Closed-form bounds for a benzenoid C₃₄H₂₀ hydrocarbon of eight rings in the Hubbard model

The molecule is C₃₄H₂₀, with the SMILES c1ccc2c(c1)ccc1ccc3c4ccccc4c4ccc5ccc6ccccc6c5c4c3c12. Its 34 carbons, numbered in that order, have one π orbital each, and the 41 bonds are 1–2–3–4–5–6, 7–8–…–34, 1–6, 4–34, 5–7, 9–34, 12–33, 13–18, 19–32, 22–31 and 25–30. The Hamiltonian is H = −t Σ hᵢⱼ + U Σ nᵢ↑nᵢ↓, where hᵢⱼ = Σσ (c†ᵢσ cⱼσ + h.c.) hops along a bond. Here t = 1 and U = 6, so energies are in units of t.

We bracket E₀, the lowest energy of this finite lattice model with 34 π electrons, from the bond graph and its spectrum. Working figures are rounded, while bounds come from interval arithmetic.

Bounds are rounded outwards (lower ones down, upper ones up), and working figures to the nearest. Gaps and percentages come from the printed bounds.

The graph is bipartite, with the 17 atoms 1, 3, 5, 8, 10, 12, 14, 16, 18, 20, 22, 24, 26, 28, 30, 32 and 34 on one sublattice and 17 on the other, so by Lieb's theorem the ground state has spin 0. Its adjacency matrix A has no zero eigenvalues, and the eigenvalues are ±x, where y = x² solves y¹⁷ − 41y¹⁶ + 758y¹⁵ − … − 3481 = 0. So x = 2.6379, 2.4061, 2.2813, 1.9512, 1.9325, 1.6439, 1.5630, 1.3946, 1.3309, 1.2861, 1.1996, 1, 0.9092, 0.8287, 0.6815, 0.5534 and 0.5168. Dropping the repulsion gives E₀ ≥ −2Σx ≥ −48.234.

At half filling the repulsion equals 3Σ(nᵢ − 1)². Give each atom all of its repulsion and half of each hop. Its d neighbours act as one orbital with hopping √d/2, so that star's lowest energy is 1.5 − √(2.25 + d). With 20 of degree 2 and 14 of degree 3, E₀ ≥ −20×0.5616 − 14×0.7913 = −22.3102.

Langer and Mattis's bound splits H − 51 by spin, into two copies of Tσ + 1.5Σsᵢ(nᵢσ − ½), where Tσ is one spin's hopping and sᵢ = 2nᵢ,−σ − 1 = ±1 is conserved. With s the diagonal matrix of those signs, each is at least −½tr√(A² + 2.25 − 1.5(As + sA)). Changing sign on one sublattice reverses only the last term, so by concavity it can be dropped:
E₀ ≥ 51 − tr√(A² + 2.25) ≈ 51 − 2(3.0346 + 2.8354 + 2.7303 + 2.4611 + 2.4463 + 2.2254 + 2.1663 + 2.0481 + 2.0053 + 1.9759 + 1.9207 + 1.8028 + 1.7540 + 1.7137 + 1.6476 + 1.5988 + 1.5865) = −20.9056, and the certified bound is E₀ ≥ −20.906.

Counting closed walks avoids the eigenvalues. From tr A² = 82, Jensen's inequality gives E₀ ≥ 51 − 34√(41/17 + 2.25) ≥ −22.410. The graph has 41 bonds, 62 two-bond paths, 97 three-bond paths, 14 three-armed stars and eight 6-cycles, so tr A⁴ = 2×41 + 4×62 = 330 and tr A⁶ = 2×41 + 12×62 + 6×97 + 12×14 + 12×8 = 1672. The Gauss rule with these moments of y = x² has nodes at the roots of 1124y² − 7447y + 7051, 1.1445 and 5.4809, with weights 24.0641 and 9.9359. It can only overestimate √(y + 2.25), whose fourth derivative is negative, so E₀ ≥ −20.963, which recovers 96% of the 1.504 that Jensen lost.

For upper bounds, let the two spins fill the negative levels of −A with opposite staggered potentials ±Δ. At Δ = 2.6, with ω = √(x² + Δ²), each eigenvalue ±x contributes −x²/ω to the hopping energy and Δ/ω to the total staggered moment.

x | eigenvalues | ω | x²/ω | Δ/ω
2.6379 | 2 | 3.7039 | 1.8787 | 0.7020
2.4061 | 2 | 3.5425 | 1.6342 | 0.7339
2.2813 | 2 | 3.4589 | 1.5046 | 0.7517
1.9512 | 2 | 3.2507 | 1.1712 | 0.7998
1.9325 | 2 | 3.2395 | 1.1528 | 0.8026
1.6439 | 2 | 3.0761 | 0.8785 | 0.8452
1.5630 | 2 | 3.0336 | 0.8053 | 0.8571
1.3946 | 2 | 2.9504 | 0.6592 | 0.8812
1.3309 | 2 | 2.9208 | 0.6064 | 0.8902
1.2861 | 2 | 2.9007 | 0.5702 | 0.8963
1.1996 | 2 | 2.8634 | 0.5026 | 0.9080
1.0000 | 2 | 2.7857 | 0.3590 | 0.9333
0.9092 | 2 | 2.7544 | 0.3001 | 0.9439
0.8287 | 2 | 2.7289 | 0.2517 | 0.9528
0.6815 | 2 | 2.6878 | 0.1728 | 0.9673
0.5534 | 2 | 2.6582 | 0.1152 | 0.9781
0.5168 | 2 | 2.6509 | 0.1008 | 0.9808

The hopping energy is −25.3266, and the moment per atom is m = 0.87201. Each atom's double occupancy is (1 − mᵢ²)/4, and uneven moments only lower the total, so this spin-density wave's repulsion is at most 51(1 − m²) ≈ 12.2195, and E₀ ≤ −13.107. A self-consistent unrestricted determinant reaches −13.132, with |n↑ − n↓| = 0.89 (1, 2, 3, 6, 7, 8, 10, 11, 14, 15, 16, 17, 20, 21, 23, 24, 26, 27, 28, 29), 0.85 (31, 32, 33, 34) and 0.84 (4, 5, 9, 12, 13, 18, 19, 22, 25, 30) on the atoms in brackets.

A product of singlets puts the six-electron ground state on the hexagons {1, 2, 3, 4, 5, 6}, {9, 10, 11, 12, 33, 34}, {13, 14, 15, 16, 17, 18}, {19, 20, 21, 22, 31, 32} and {25, 26, 27, 28, 29, 30} (at most −2.6485 each) and the two-electron one on 7–8 and 23–24 (3 − √13 = −0.6056 each). The other nine bonds average to zero, so E₀ ≤ −14.453.

With the product of singlets, −20.906 ≤ E₀ ≤ −14.453, a gap of 45% of that state's binding energy from separate atoms. The ground state is also a trial state at any other U′, with energy E₀ + (U′ − 6)D, where D = Σ⟨nᵢ↑nᵢ↓⟩. Langer and Mattis's bound is −34.728 at U′ = 2 and −9.174 at U′ = 17, so (−9.174 + 14.453)/11 ≤ D ≤ (−14.453 + 34.728)/4. The mean double occupancy D/34 therefore lies between 0.014 and 0.150.